Deep tunnelling of CF₃ in 1-bromo-1-chloro-2,2,2-trifluoroethane

The CF₃ group of 1-bromo-1-chloro-2,2,2-trifluoroethane (SMILES FC(F)(F)C(Cl)Br) turns about its C–C bond. In cm⁻¹, on 2π-periodic functions,

H = −0.256 d²/dφ² + V, V = 2131(1 − cos 3φ)/2 + 30(1 − cos 6φ)/2.

V was fitted to MP2/def2-TZVP energies along a relaxed scan, and F = 0.256 comes from the reduced moment of inertia; the rounded numbers define H.

The ground state, of energy E₀, has period 2π/3. The lowest level whose state gains a phase exp(2πi/3) over that angle lies higher by δ. Bound δ without subtracting two energies. All claims are about this model, not about experiment.

Bounds on E₀, δ and the integrals M and R are rounded outwards (lower ones down, upper ones up), but the tabulated q± and ψ± to the nearest. Ratios, percentages and bounds on δ come from the printed numbers.

Put θ = 3φ, let ψ be the ground state, and write M = ∫ψ² dθ and R = ∫ψ⁻² dθ over one period. Write the other state as fψ, with f(θ + 2π) = exp(2πi/3)f(θ). Then δ = min 2.304∫ψ²|f′|²/∫ψ²|f|². Over any period f changes by √3|f|, so by Cauchy–Schwarz 3|f|² ≤ R∫ψ²|f′|², and δ ≥ 6.912/(MR). Since 4·30 < 2131, V rises all the way from θ = 0 to π, and ψ falls. Now try f = 1 + (exp(2πi/3) − 1)t, with t(θ) = R⁻¹∫₀^θ ψ⁻². It has |f|² = 1 − 3t(1 − t), and ψ²t ≤ θ/R up to π, so ∫ψ²|f|² ≥ M − 3π²/R and δ ≤ 6.912/(MR − 3π²).

A rough E₀ is enough. With c = cos θ, exp(15.5c) has local energy 541.964 − 1029.788c + 523.536c² ≥ 35.56, which is Barta's lower bound. The state cos^62(θ/2) has ⟨c⟩ = 62/63 and energy 2.304·62²/492 + 2131/126 + 30·125/(63·64) ≈ 18.001 + 16.913 + 0.930. So 35.56 ≤ E₀ ≤ 35.85.

Start at the barrier top with ψ = 1, ψ′ = 0, and follow ψ″ = qψ, q = (V − E₀)/2.304, into the well. By Sturm's comparison a larger q makes ψ larger. On 6 steps of 30°, use q₊ = (max V − 35.56)/2.304 or q₋ = (min V − 35.85)/2.304, with values of ψ± at each step's end:

θ | V | q₋ | q₊ | ψ₋ | ψ₊
180° to 150° | 2131.0 to 1995.8 | 850.7 | 909.5 | 2140000 | 3600000
150° to 120° | 1995.8 to 1620.8 | 687.9 | 850.8 | 2.08×10¹² | 1.57×10¹³
120° to 90° | 1620.8 to 1095.5 | 459.9 | 688.0 | 1.74×10¹⁷ | 1.53×10¹⁹
90° to 60° | 1095.5 to 555.3 | 225.4 | 460.0 | 5.50×10²⁰ | 1.28×10²⁴
60° to 30° | 555.3 to 150.2 | 49.65 | 225.6 | 3.44×10²² | 4.05×10²⁷
30° to 0° | 150.2 to 0.0 | −15.56 | 49.78 | held | 2.55×10²⁹

The first entries are cosh(29.17π/6) and cosh(30.16π/6). ψ₋ is held constant from the step on which it would turn down, since the true ψ keeps rising. Integrating exactly, M ≤ 2∫ψ₊² ≤ 9.18×10⁵⁷ and R ≤ 2∫ψ₋⁻² ≤ 0.0686, which already proves δ ≥ 1.09×10⁻⁵⁶ cm⁻¹. The table refines the steps, and its starred rows use 35.8404 ≤ E₀ ≤ 35.8406, from 31 plane waves and a Schur complement.

steps | M | R | δ | upper/lower | time
6 | [1.40×10⁴⁵, 9.18×10⁵⁷] | [0.0663, 0.0686] | [1.09×10⁻⁵⁶, 7.45×10⁻⁴⁴] | 6.8×10¹² | 1 ms
20 | [1.29×10⁵⁰, 8.76×10⁵³] | [0.06631, 0.06652] | [1.18×10⁻⁵², 8.09×10⁻⁴⁹] | 6900 | 2 ms
100 | [4.63×10⁵¹, 2.75×10⁵²] | [0.066320, 0.066336] | [3.78×10⁻⁵¹, 2.26×10⁻⁵⁰] | 6.0 | 9 ms
500 | [9.36×10⁵¹, 1.37×10⁵²] | [0.0663219, 0.0663283] | [7.60×10⁻⁵¹, 1.12×10⁻⁵⁰] | 1.47 | 40 ms
2500 | [1.07×10⁵², 1.19×10⁵²] | [0.0663225, 0.0663275] | [8.75×10⁻⁵¹, 9.75×10⁻⁵¹] | 1.11 | 200 ms
2500* | [1.078×10⁵², 1.158×10⁵²] | [0.06632698, 0.06632733] | [8.99×10⁻⁵¹, 9.67×10⁻⁵¹] | 1.076 | 200 ms
20000* | [1.1125×10⁵², 1.1224×10⁵²] | [0.066327129, 0.066327175] | [9.284×10⁻⁵¹, 9.368×10⁻⁵¹] | 1.0090 | 1.5 s

At 2500 steps the rough E₀ accounts for 30% of ln(upper/lower). In the end E₀ is known to 0.0002 cm⁻¹ and δ to 8.4×10⁻⁵³, or 0.90% of itself; subtraction would need both levels to 55 digits (uncertified, it gives 9.3261×10⁻⁵¹). Half a tunnelling period of the CF₃ group in 1-bromo-1-chloro-2,2,2-trifluoroethane is about 1.8×10³⁹ s. Mathieu's deep-well formula 13.824·√(2/π)·s^(3/4)·exp(−4√s), with s = 2131/2.304 ≈ 924.913 and the term 30(1 − cos 6φ)/2 ignored, gives 2.73×10⁻⁵⁰, or 2.94 times the lower bound.

Gaps and ratios use the printed bounds unless stated. Intermediate decimals and uncertified values are each rounded from full precision. The final bounds are the row with 20000 steps, and the worked staircase is the first row.